Torsional levels of 3-fluorothiophenol

Let φ be the C(on the substituted side)–C–S–H dihedral angle of 3-fluorothiophenol (SMILES Fc1cccc(S)c1). In cm⁻¹, on 2π-periodic functions,

H = −F d²/dφ² + V, F = 9.61, V = 155 − 5 cos φ − 166 cos 2φ + 4 cos 3φ + 12 cos 4φ.

V was fitted to MP2/def2-TZVP energies along a relaxed scan (rms error 5 cm⁻¹), and F to the inverse reduced moment of inertia; the rounded numbers define H. Let E₀ < E₁ < … be the levels whose states are even in φ. Bound the ground level E₀ and the spacings above it, and find what they prove about the shape of 3-fluorothiophenol. All claims are about this model, not about experiment.

Bounds, including derived ones, the tabulated min U and any figure marked "at least", are rounded outwards (lower ones down, upper ones up). Percentages come from the printed numbers.

Between 0° and 180°, V peaks at 91° (333.2). The well at 0° has V = 0.000 and V″ = 441.000, so its harmonic quantum is √(2·9.61·441.000) = 92.065 and its harmonic ground level 46.033. The well at 180° has V = 2.000 and V″ = 503.000, so its harmonic quantum is √(2·9.61·503.000) = 98.324 and its harmonic ground level 51.162.

For any S(φ), Barta's inequality with exp S gives E₀ ≥ min U, where U = V − 9.61(S″ + S′²). A cosine series S makes U a polynomial in cos φ, whose minimum is checked by Sturm's theorem.

S = 0.26 cos φ + 1.07 cos 2φ gives U ≈ 132.67 − 7.85 cos φ − 124.54 cos 2φ + 9.35 cos 3φ + 34.00 cos 4φ, with the minima 40.42 at 19° and 40.63 at 180°.

S = 0.96 cos φ + 1.16 cos 2φ − 0.11 cos 3φ gives a U with the minima 42.61 at 18° and 42.59 at 161°.

S = 1.092 cos φ + 1.4199 cos 2φ − 0.1204 cos 3φ − 0.05953 cos 4φ gives a U with the minima 45.508 at 0°, 45.509 at 30° and 45.509 at 163°.

cosines in S | best min U found | distance to the upper bound 46.246575, relative to the zero-point energy 46.2 | time
1 | 0.9 | 98% | 70 ms
2 | 40.4 | 13% | 100 ms
3 | 42.5 | 8.1% | 100 ms
4 | 45.50 | 1.6% | 200 ms
6 | 46.229 | 0.038% | 400 ms
8 | 46.2420 | 0.0099% | 600 ms
12 | 46.246498 | 0.00017% | 1.6 s

Excited levels need another argument. Keep cos mφ for m ≤ M. Within the omitted waves H ≥ 9.61m², and only the first 4 of them couple back, so a finite matrix bounds every level from below. That floor passes E₁ only from m ≈ √(50.70/9.61) = 2.3. The upper ends are Ritz values, and the results after this table use M = 14. Rows that would repeat the one above are left out.

M | E₀ | E₁ | time
4 | [45.1, 47.2] | [49.7, 52.2] | 7 ms
6 | [46.241, 46.259] | [50.690, 50.722] | 7 ms
8 | [46.246574, 46.246579] | [50.699070, 50.699121] | 9 ms
10 | [46.246574, 46.246576] | [50.699080, 50.699081] | 10 ms
12 | [46.246574, 46.246575] | [50.699080, 50.699081] | 10 ms

In this table Barta's bound with 4 cosines is passed at M = 6. The lowest harmonic level, 46.033, is too low by at least 0.21.

With E₁ in [50.699080, 50.699081], the spacing E₁ − E₀ is 4.4525 to 4.4526. The same truncation works in the other sector, where the bounds are subtracted before rounding. Among sin mφ, the lowest level is 91.580 to 91.581 above E₀. E₀ is about 287.0 below the lowest peak, at 91°.

Which levels belong to the well at 180°? A Ritz vector's residual, over the certified distance to the neighbouring levels, bounds the error in any probability (Davis–Kahan), here by 2×10⁻⁵. The weights from 91° to 180°, with its symmetric images, are:

level | energy | weight
E₀ | [46.246574, 46.246575] | ≤ 0.001
E₁ | [50.699080, 50.699081] | ≥ 0.999

So E₁ is the first of these levels to lie mostly in that range, and it is below the well's rim, 333.2. That conformer of 3-fluorothiophenol is 4.4525 to 4.4526 cm⁻¹ above the ground level. Against the well at 0°, the minima alone would say 2.00, and the harmonic levels 5.13.

Gaps and ratios use the printed bounds unless stated. Intermediate decimals and uncertified values are each rounded from full precision.